Bounds on ground-state correlations in the extended Hubbard model of poly(1,3-cyclobutadienylene amine)

An infinite chain of C4H3N units is modelled by one π orbital on each of the sites A, B, C, D (carbon); E (NH). Each cell's bonds, with the far end's cell offset in brackets, are of two types:
  α: A–B, A–D, B–C, C–D, with t = 2.4
  β: C–E, E–A(1), with t = 2.1
Coordination numbers are 3 for A and C, and 2 for B, D and E.

  H = Σ_bonds [−t T_ij + V q_i q_j] + Σ_sites [(U/2) q_i² + ε q_i],

with T_ij = Σ_σ (c†_iσ c_jσ + h.c.) and q_i = n_i − Z_i. Here V = 1.5 and U = 6; ε = 0, Z = 1 on A, B, C and D; ε = −1, Z = 2 on E. Energies are in eV. There is n = 1 electron per site (the neutral chain has 6 per cell, so it is doped), and e is the ground-state energy per site. What can be proved about ⟨q(C0)²⟩ and ⟨q(E0)⟩ and about other local means, in any ground state averaged over the translations and point symmetries of H? Sites are named by position, so B1 is site B of cell 1.

Bounds and proved ranges are rounded outwards (lower ends down, upper ends up). Percentages and ratios come from the printed numbers.

Averaging also over spin rotations changes none of the means bounded here. The state's expectation values (moments) have the given density, and obey four more kinds of constraint. Minimizing and maximizing a mean over all symmetric moments that do so is a semidefinite program, whose dual certifies the range.

Positivity: ⟨O†O⟩ ≥ 0 for every O on one bond, and for all linear combinations of the following. Operators are taken from windows: those of radius 0 to 4, counted in bonds, around the sites C0 E0 hold 2, 5, 8, 10 and 12 sites. The largest supplies c_i; b_i. That of radius 1 supplies S_i; {n_i, n_i²}; c_i c_i; c†_i c_j; c_i c_j; ñ_i c_j; S_i c_j; c†_i c_j c_j; S_i S_j; c†_i c_j c_k. Here a pair i, j is a bond; a triple i, j, k is any three connected sites; ñ_i = n_i − 1; b_iσ = (2n_i,−σ − 1)c_iσ; S is the spin. Adjoints and all spin components are included. Positivity is also imposed for all O on the sites A0 B0 D0, A0 B0 C0, B0 C0 E0 and C0 E0 A1. These involve 835 moments and give e ≥ −1.565.

Energy: a ground state lies below every trial state. Uncorrelated sites, filled at random so as to minimize just the on-site terms, have energy 0.675. A Hartree–Fock state (local spins up to 0.30, a net spin of 0.10 per site) gives e ≤ −1.372. Matrix-product states of bond dimension 16 and 40 give e ≤ −1.452 and −1.458, the last with Sᶻ = 1/2 per cell. So the moments' energy is held below −1.458.

Stationarity: ⟨[H, O]⟩ = 0 for every number-conserving O. A search among O of low degree gave 20 independent equations with no new moments, raising the bound to −1.562. Examples follow. We write X_ij = Σ_σ (c†_iσ c_jσ + h.c.)(n_i,−σ − ½).
O = Σ_σ c†_iσ c_jσ − h.c., with i = B1, j = A1, gives after merging equivalent terms
  −4.8⟨q(A1)⟩ + 4.8⟨q(B1)⟩ − 4.5⟨X(A1,B1)⟩ + 4.5⟨X(B1,A1)⟩ − 2.4⟨T(A1,C1)⟩ + 2.4⟨T(B1,D1)⟩ + 2.1⟨T(E0,B1)⟩ + 1.5⟨q(A1) T(B1,C1)⟩ − 1.5⟨q(B1) T(A1,D1)⟩ − 1.5⟨q(E0) T(A1,B1)⟩ = 0.
From the best trial state's unrounded means these terms are about 1.46, −0.08, 0.81, −0.04, −1.63, −0.08, −0.29, −0.62, 0.01 and 0.46, which cancel to two decimals. Without stationarity, the moments found at the lowest and highest ⟨q(C0)²⟩ make it −0.46 and 0.83.
O = Σ_σ c†_iσ c_jσ − h.c., with i = E0, j = C0, gives after merging equivalent terms
  4.2 − 4.2⟨q(C0)⟩ + 4.2⟨q(E0)⟩ + 4.8⟨T(B0,E0)⟩ − 5.5⟨T(C0,E0)⟩ − 4.5⟨X(C0,E0)⟩ + 4.5⟨X(E0,C0)⟩ − 2.1⟨T(C0,A1)⟩ − 3⟨q(B0) T(C0,E0)⟩ + 1.5⟨q(C0) T(E0,A1)⟩ = 0.
From the best trial state's unrounded means these terms are about 4.20, 1.27, −1.51, −0.66, −5.00, 0.68, 1.46, −0.0007, −0.05 and −0.39, which cancel to two decimals. Without stationarity, the moments found at the lowest and highest ⟨q(C0)²⟩ make it −0.25 and 0.57.

Stability: the state is a ground state of H − μN for some chemical potential μ, so ⟨O†[H − μN, O]⟩ ≥ 0. This is imposed for linear combinations of one-site operators from the window of radius 1. Since μ is unknown, they have to conserve N. For Hermitian O it is the sum rule ⟨[O, [H, O]]⟩ ≥ 0:
  O = q(C0) gives 4.8⟨T(B0,C0)⟩ + 2.1⟨T(C0,E0)⟩ ≥ 0.

The table has the proved ranges as constraints are added, and then as some are weakened again.
constraints | ⟨q(C0)²⟩ | ⟨q(E0)⟩ | seconds
single bonds and energy | 0.046 to 0.907 | −1.738 to 0.000 | 0.2
positivity and energy | 0.246 to 0.578 | −0.741 to −0.152 | 16
+ stationarity | 0.316 to 0.528 | −0.577 to −0.256 | 15
+ stability | 0.316 to 0.528 | −0.577 to −0.256 | 15
all four, with the mean-field ceiling −1.372 | 0.294 to 0.566 | −0.656 to −0.193 | 14
no energy ceiling | 0.000 to 1.000 | −2.000 to 0.000 | 13
no energy ceiling and no stability | 0.000 to 1.000 | −2.000 to 0.000 | 13
For ⟨q(C0)²⟩, stationarity narrows the range by 36%. With no ceiling it is 4.7 times as wide. For ⟨q(E0)⟩, stationarity narrows the range by 46%. With no ceiling it is 6.2 times as wide.

With all constraints, and P_ij = c†_i↑ c†_i↓ c_j↓ c_j↑ + h.c., the proved ranges are these, beside uncertified values.
mean | bonds apart | proved range | best trial state | mean field
⟨q(E0)⟩ | 0 | −0.577 to −0.256 | −0.361 | −0.333
⟨q(B0)⟩ | 0 | −0.408 to 0.019 | −0.017 | 0.001
⟨q(C0)⟩ | 0 | −0.350 to 0.087 | −0.303 | −0.335
⟨q(C0)²⟩ | 0 | 0.316 to 0.528 | 0.469 | 0.549
⟨q(E0)²⟩ | 0 | 0.277 to 0.657 | 0.396 | 0.388
⟨q(B0)²⟩ | 0 | 0.215 to 0.519 | 0.271 | 0.319
⟨T(C0,E0)⟩ | 1 | 0.714 to 1.100 | 0.909 | 0.905
⟨T(B0,C0)⟩ | 1 | 0.814 to 0.973 | 0.925 | 0.950
⟨T(B0,E0)⟩ | 2 | −0.278 to 0.065 | −0.138 | −0.147
⟨S(C0)·S(E0)⟩ | 1 | −0.211 to −0.021 | −0.096 | −0.078
⟨S(B0)·S(C0)⟩ | 1 | −0.240 to −0.040 | −0.127 | −0.102
⟨q(B0) q(C0)⟩ | 1 | −0.241 to −0.034 | −0.099 | −0.113
⟨q(C0) q(E0)⟩ | 1 | −0.197 to 0.045 | 0.003 | 0.009
⟨q(B0) q(E0)⟩ | 2 | −0.073 to 0.255 | 0.007 | −0.003
⟨q(B0) q(D0)⟩ | 2 | −0.180 to 0.310 | −0.050 | −0.079
⟨P(C0,E0)⟩ | 1 | 0.003 to 0.142 | 0.072 | 0.102

The sign of the spin correlation is antiferromagnetic for ⟨S(C0)·S(E0)⟩ and ⟨S(B0)·S(C0)⟩. The ranges exclude the mean-field value of ⟨q(C0)²⟩. The energy itself is known to 4.9% of the 2.133 gained over the uncorrelated sites: −1.562 ≤ e ≤ −1.458 eV.